Twelve spin-polarized electrons on Haldane's sphere at 2l = 24 with Coulomb repulsion

N = 12 spin-polarized electrons share the 25 orbitals of one Landau level on a sphere, a finite shell with l = 12. That is one flux quantum below the value 2l = 2 N + 1 of the anti-Pfaffian ν = 1/2 state. With n_m the number of pairs of angular momentum 2l − m (m odd), and Haldane's pseudopotentials V_m as coefficients,
H = 0.465 n₁ + 0.2968 n₃ + 0.239 n₅ + 0.2082 n₇ + 0.1889 n₉ + 0.1757 n₁₁ + 0.1663 n₁₃ + 0.1595 n₁₅ + 0.1545 n₁₇ + 0.151 n₁₉ + 0.1487 n₂₁ + 0.1475 n₂₃.
These are the rounded values for 1/r (in units of e²/εℓ) in the n = 0 Landau level, with r the chord in magnetic lengths ℓ and radius √12. There is no neutralizing background. Bound the ground-state energy E.

Bounds are rounded outwards (lower ones down, upper ones up), and the certificate's constant down. Gaps come from the printed numbers.

The 12 numbers n_m ≥ 0 sum to 66. Spread evenly over the pair states they give 16.311, the mean energy of all 5,200,300 states. The occupations 1000011111100000001111100 of the L_z orbitals give E ≤ 15.477. An unrestricted determinant (0.2 s) gives E ≤ 15.372. The best vector in 110,780 occupation states (18 s) gives E ≤ 15.120. Gaps to the best upper bound are given as shares of the 1.191 gained below that mean.

Minimizing ⟨H⟩ over mean n_m, under conditions that every state obeys, bounds E from below. The rank-k density multipole has the square G_k = 12 + 2 Σ R_k(m) n_m ≥ 0, where the 6j symbol in R_k(m) = 25(−1)^m{12 12 24−m; 12 12 k} makes it a polynomial in x = (24 − m)(25 − m)/312 − 1: R₁ = x, R₂ = (312 x² + x − 104)/207.
With G₁ alone, the minimum 13.309 has n₇ = 480/11 and n₉ = 246/11, where R₁ ≈ −0.019, −0.231 and G₁ = 0. Dually, with rounded multipliers, every V_m ≥ 0.2099 + 0.0912 R₁, and Σ R_k n_m ≥ −6, so E ≥ 66·0.2099 − 6·0.0912 ≥ 13.306.
With G₁ and G₂ alone, the minimum 14.183 has n₅ ≈ 46.02, n₇ ≈ 3.93 and n₂₃ ≈ 16.06, where R₂ ≈ −0.430, −0.502, 0.981 and G₁ = G₂ = 0. Dually, again with rounded multipliers, every V_m ≥ 0.2290 + 0.1186 R₁ + 0.0370 R₂, so E ≥ 66·0.2290 − 6·0.1556 ≥ 14.180.
With G₁, …, G₃ alone, the minimum 14.676 has n₃ ≈ 20.11, n₅ ≈ 16.30, n₁₃ = 423/31 and n₁₅ ≈ 15.95, where R₃ ≈ −0.449, −0.312, 0.391, 0.173 and G₁ = G₂ = G₃ = 0.
With G₁, …, G₄ alone, the minimum 14.740 has n₃ ≈ 24.70, n₅ ≈ 6.07, n₁₁ ≈ 22.50, n₁₃ ≈ 6.78 and n₂₃ ≈ 5.96, where R₄ ≈ −0.287, 0.194, −0.134, −0.388, 0.936 and G₁ = G₂ = G₃ = G₄ = 0.
Each row gives the bound, and the multipole that its minimum violates most, both from unrounded n_m.
conditions | E ≥ | gap | worst multipole | time
G_k, k ≤ 1 | 13.309 | 152% | G₂ = −51 | <1 ms
G_k, k ≤ 2 | 14.183 | 79% | G₃ = −47 | <1 ms
G_k, k ≤ 3 | 14.676 | 37% | G₄ = −17 | 1 ms
G_k, k ≤ 4 | 14.740 | 32% | G₁₁ = −19 | 2 ms
G_k, k ≤ 5 | 14.741 | 32% | G₁₁ = −11 | 2 ms
G_k, k ≤ 6 | 14.741 | 32% | G₁₁ = −11 | 2 ms
G_k, k ≤ 8 | 14.741 | 32% | G₁₁ = −11 | 3 ms
G_k, k ≤ 10 | 14.741 | 32% | G₁₁ = −11 | 4 ms
G_k, k ≤ 12 | 14.766 | 30% | G₁₃ = −2.5 | 6 ms
G_k, k ≤ 16 | 14.778 | 29% | G₂₁ = −0.17 | 10 ms
G_k, k ≤ 20 | 14.778 | 29% | G₂₁ = −0.17 | 10 ms
G_k, k ≤ 24 | 14.778 | 29% | all ≥ 0 | 10 ms
Onsager's choice, subtracting the potential's own multipole expansion, gives 13.068 (gap 172%).

A rounded certificate for the full linear program subtracts
0.101 G₁ + 0.064 G₂ + 0.0312 G₃ + 0.0085 G₄ + 0.0044 G₁₀ + 0.0086 G₁₁ + 0.0088 G₁₂ + 0.0054 G₁₃ + 0.0004 G₂₁
from H, leaving the constant −2.78760 and pair energies ≥ 0.26605. So E ≥ 66·0.26605 − 2.78760 ≥ 14.771. The best trial state's excess of 0.349 over that sits, by unrounded values, in G₃ (22%), G₂ (17%), G₄ (15%), G₁₂ (9%), G₁₁ (9%) and G₁ (8%), with the other 20% in smaller terms. The unrounded certificate, which isn't printed, proves the stronger 14.778.

For cubic O, O†O + OO† has no three-body part, so it constrains the n_m too. Its positivity for O = a†a†a† (T1: 31 blocks up to 4×4, 60 ms) gives 14.953 (gap 14%). Adding O = a†a†a (T2: 35 blocks up to 12×12, 0.2 s) gives 15.036 (gap 7.1%). In all, 15.036 ≤ E ≤ 15.120, with the lower bound from the run with T2, whose own certificate isn't printed.

The mean n_m for m ≤ 19 at each optimum, and the structure factor from all the unrounded n_m (uncertified):
m | x | spread evenly | linear program | + T1, T2 | best trial
1 | 0.77 | 10.34 | 0.57 | 3.37 | 4.02
3 | 0.48 | 9.46 | 22.82 | 16.26 | 15.21
5 | 0.22 | 8.58 | 7.13 | 8.76 | 8.57
7 | −0.02 | 7.70 | 0 | 5.14 | 6.00
9 | −0.23 | 6.82 | 6.77 | 6.65 | 7.10
11 | −0.42 | 5.94 | 10.41 | 7.59 | 7.34
13 | −0.58 | 5.06 | 10.90 | 6.35 | 5.81
15 | −0.71 | 4.18 | 1.48 | 4.25 | 4.00
17 | −0.82 | 3.30 | 0.25 | 2.75 | 2.85
19 | −0.90 | 2.42 | 0 | 2.16 | 2.33
G_k/12 for k = 1, …, 12, linear program: 0, 0, 0, 0, 0.52, 3.60, 1.12, 0.89, 0.46, 0, 0, 0.
+ T1, T2: 0.00, 0.06, 0.18, 0.35, 1.04, 1.83, 1.15, 0.78, 0.53, 0.36, 0.26, 0.24.
Best trial: 0.02, 0.08, 0.21, 0.50, 0.93, 1.63, 1.14, 0.76, 0.53, 0.38, 0.30, 0.29.

Adding ⟨H⟩ ≤ 15.12 and extremizing each quantity proves that every ground state has 3.29 ≤ ⟨n₁⟩ ≤ 4.66, 12.63 ≤ ⟨n₃⟩ ≤ 17.13, 7.89 ≤ ⟨G₆⟩ ≤ 29.20 and G₁ ≤ 0.889. As L(L + 1) = 156 G₁, its angular momentum is L ≤ 11, out of a possible 78.